A donor and its image at an impenetrable interface

Let r₁ and r₂ be the distances from z = −5 and z = 5 on the axis. An electron is kept to z > 0, with ψ = 0 on the boundary and H = −½∇² − 0.8/r₁ − 1/r₂ (its own image is neglected), in effective atomic units. Enclose E, the lowest level with L_z = 2, in the 3D continuum.

Bounds are rounded outwards (lower ones down, upper ones up), as are the least and greatest ratios before they are added. Gaps come from the printed numbers.

Removing the wall and merging the charges gives E ≥ −9/50. Dropping the image and moving the wall up to the nucleus instead gives E ≤ −1/32.

With ξ, η = (r₁ ± r₂)/10 and ψ = (x + iy)² f(ξ)g(η), 2r₁r₂(H − ε)ψ/ψ = α(ξ) + β(η), where
  αf = (1 − ξ²)f″ − 6ξf′ − (50εξ² + 18ξ)f,
  βg = (η² − 1)g″ + 6ηg′ + (50εη² − 2η)g.
For positive f and g that vanish at the wall, min α + min β ≥ 0 proves E ≥ ε, and max α + max β ≤ 0 proves E ≤ ε, since (H − ε)ψ/ψ then has one sign (Barta). Write ε = −p²/50. Put t = (ξ − 1)/(ξ + 1) in f and η = 1 − t in g, with derivatives in t from now on. The form f = e^(−pξ)(ξ + 1)^σ u(t), with σ = 9/p − 3, keeps α bounded. When a quotient's numerator and denominator are expanded in t^j(1 − t)^(n − j), it is a weighted mean of the ratios of their coefficients.

At p = 2.28:
  361αu = −(361t − 722t² + 361t³)u″ − (1083 − 3330.32t − 1045t²)u′ − (708.8976 + 1008t)u,
  u = 7 + 2t,
  α = (−7128.2832 − 1813.1552t + 74t²)/[361(7 + 2t)],
  with ratios −7128.2832/2527 ≈ −2.821, −16069.7216/5776 ≈ −2.782, −8867.4384/3249 ≈ −2.729.
  βg = −(2t − t²)g″ − (6 − 6t)g′ − (7.1984 − 12.3968t + 5.1984t²)g, and a finite β needs g″(1) = 0,
  g = (1 − t)(9 − 7t + 6t² − 3t³ + t⁴) = 9 − 16t + 13t² − 9t³ + 4t⁴ − t⁵,
  β = (31.2144 − 46.04t + 67.2464t² − 31.6352t³ − 25.5792t⁴ + 27.992t⁵ − 5.1984t⁶)/(9 − 7t + 6t² − 3t³ + t⁴),
  with ratios 31.2144/9 ≈ 3.468, 141.2464/47 ≈ 3.005, 305.2624/106 ≈ 2.880, 401.2384/131 ≈ 3.063, 290.8096/93 ≈ 3.127, 108/36 ≈ 3.000, 18/6 ≈ 3.000.
Since −2.83 + 2.87 > 0, E ≥ −0.10397.

At p = 2.25:
  αu = −(t − 2t² + t³)u″ − (3 − 9t − 3t²)u′ − (2.4375 + 3t)u,
  u = 7 + 2t,
  α = (−23.0625 − 7.875t)/(7 + 2t),
  with ratios −23.0625/7 ≈ −3.295, −30.9375/9 ≈ −3.438.
  βg = −(2t − t²)g″ − (6 − 6t)g′ − (7.0625 − (97/8)t + 5.0625t²)g,
  g = (1 − t)(16 − 11t + 8t² − 3t³ + t⁴) = 16 − 27t + 19t² − 11t³ + 4t⁴ − t⁵,
  β = (49 − 32.3125t + 21.125t² + 9.875t³ − 33.9375t⁴ + 27.3125t⁵ − 5.0625t⁶)/(16 − 11t + 8t² − 3t³ + t⁴),
  with ratios 49/16 ≈ 3.063, 261.6875/85 ≈ 3.079, 594.5625/193 ≈ 3.081, 751.25/239 ≈ 3.143, 534.3125/170 ≈ 3.143, 206/66 ≈ 3.121, 36/11 ≈ 3.273.
Since −3.29 + 3.28 < 0, E ≤ −0.10125.

Polynomials fitted to flatten α and β do better, and are checked exactly. Numerical solutions guide the fits and each ε. The ranges are taken at ε ≈ E, and gaps are relative to the free level's binding 1/18 for charge 1.
degree | range of α | range of β | lower | upper | relative gap | seconds
2 | 4.4e-5 | 7.1 | −0.143 | −0.087 | 1.0 | 0.1
3 | 1.1e-8 | 0.41 | −0.1046 | −0.1019 | 0.049 | 0.1
4 | 1.7e-10 | 0.33 | −0.1035 | −0.1016 | 0.034 | 0.1
6 | 2.0e-13 | 0.011 | −0.102546 | −0.102487 | 0.0011 | 0.09
8 | 3.3e-15 | 4.5e-4 | −0.1025186 | −0.1025160 | 4.7e-5 | 0.1
11 | 2.8e-15 | 4.1e-6 | −0.102517363 | −0.102517339 | 4.3e-7 | 0.1
α and β approach the separation constants −3.087 and 3.087 (uncertified).

Varying the nucleus's z:
nucleus's z | lower | upper
3.5 | −0.104386 | −0.104385
4.5 | −0.103336 | −0.103335
5 | −0.102518 | −0.102517
7 | −0.098143 | −0.098142